Stability against breakup of a biexciton on an ionized donor with hole mass 50 and electron mass 1 in a plane

Five point charges move in a continuous plane, with H = Σ pᵢ²/2mᵢ + Σᵢ<ⱼ qᵢqⱼ/rᵢⱼ and ħ = 1. Particles 1 to 5 have charges +1, +1, +1, −1, −1 and masses ∞, 50, 50, 1, 1. E is the bottom of the spectrum, with identical particles symmetric in space. Labels such as 14 name groups of particles. Is there a bound state, and by how much?

All bounds are rounded outwards (lower ones down, upper ones up). Percentages come from the printed numbers and, except the first trial function's, are rounded down.

By the HVZ theorem the continuum starts at the lowest breakup into two fragments. A trial energy proves binding only against lower bounds on those. A fragment with no attraction counts as 0, and a pair with attraction −g/r and ν = 1/mᵢ + 1/mⱼ has −2g²/ν. Triples are bounded below by a verified local energy (Barta) or by their pairs, and quadruples by a splitting into triples. Upper bounds come from Gaussians or from their own breakups. Rounded outwards:
14, 15: g = 1, ν = 1, energy −2
24, 25, 34, 35: g = 1, ν = 1.02, energy [−1.9608, −1.9607]
124, 125, 134, 135: [−2.6460, −2.6313], at least 31% below its pair 14
145: [−2.2576, −2.2402], at least 12% below its pair 14
234, 235: [−2.5589, −2.5501], at least 30% below its pair 24
245, 345: [−2.2104, −2.1943], at least 11% below its pair 24
1234, 1235: [−3.9696, −2.6313]
1245, 1345: [−6.5295, −4.9973]
2345: [−6.2409, −4.8503]

The breakups, up to symmetry, are:
fragments | their charges | energy
1245 + 3 | 0, +1 | [−6.5295, −4.9973]
2345 + 1 | 0, +1 | [−6.2409, −4.8503]
124 + 35 | +1, 0 | [−4.6068, −4.5920]
234 + 15 | +1, 0 | [−4.5589, −4.5501]
1234 + 5 | +2, −1 | [−3.9696, −2.6313]
145 + 23 | −1, +2 | [−2.2576, −2.2402]
245 + 13 | −1, +2 | [−2.2104, −2.1943]
123 + 45 | +3, −2 | 0
The threshold is in [−6.5295, −4.9973].

A first trial function is exp(−Σ aᵢⱼrᵢⱼ²), with a₁₄ = a₁₅ = 0.011, a₂₄ = a₂₅ = a₃₄ = a₃₅ = 0.64 and the rest zero. Its kinetic energy is Σaν ≈ (2 × 0.011 × 1 + 4 × 0.64 × 1.02) ≈ 2.63. Each ⟨1/r⟩ is √(2π/Ω), where Ω is the pair's resistance in a network of conductances aᵢⱼ: Ω₁₂ = Ω₁₃ = 46.24, Ω₁₄ = Ω₁₅ = 45.84, Ω₂₃ = 1.563, Ω₂₄ = Ω₂₅ = Ω₃₄ = Ω₃₅ = 1.169, Ω₄₅ = 1.549. The potential energy is 2 × 0.3686 − 2 × 0.3702 + 2.005 − 4 × 2.318 + 2.014 ≈ −5.26. The total, about −2.63, is 60% short of −6.5295.

Sums of such Gaussians, symmetrized and with every aᵢⱼ locally optimized as a random search adds terms, under a growing cap on their widths, give in ball arithmetic the upper bounds U. Margins are relative, and rounded down.
Gaussians | U | margin below −6.5295 | below −4.9973 (no proof) | seconds
1 | −3.64 | −44.3% | −27.2% | 0.1
4 | −5.10 | −21.9% | 2.05% | 0.3
12 | −5.64 | −13.7% | 12.8% | 1.1
35 | −5.9491 | −8.89% | 19.0% | 2.6
100 | −6.0167 | −7.86% | 20.3% | 7.8
300 | −6.0307 | −7.64% | 20.6% | 34

The best U is 1.0 below the fragments' own upper bound, but two upper bounds prove nothing. Binding stays unproved until 1245 + 3 and 2345 + 1 can be shown to lie above −6.0307. A separate splitting of H into triples gives E ≥ −10.424, so the binding energy is at most 5.43.

In the last trial state (⟨1/r⟩ is rounded so as to raise the energy, and ⟨r⟩ is uncertified):
pairs | qᵢqⱼ | ⟨1/r⟩ | ⟨r⟩ | ⟨r⟩ of the pair alone
12, 13 | +1 | 2.1036 | 0.527 | –
14, 15 | −1 | 3.5718 | 0.496 | 0.500
23 | +1 | 1.9162 | 0.598 | –
24, 25, 34, 35 | −1 | 3.3462 | 0.529 | 0.510
45 | +1 | 2.3420 | 0.655 | –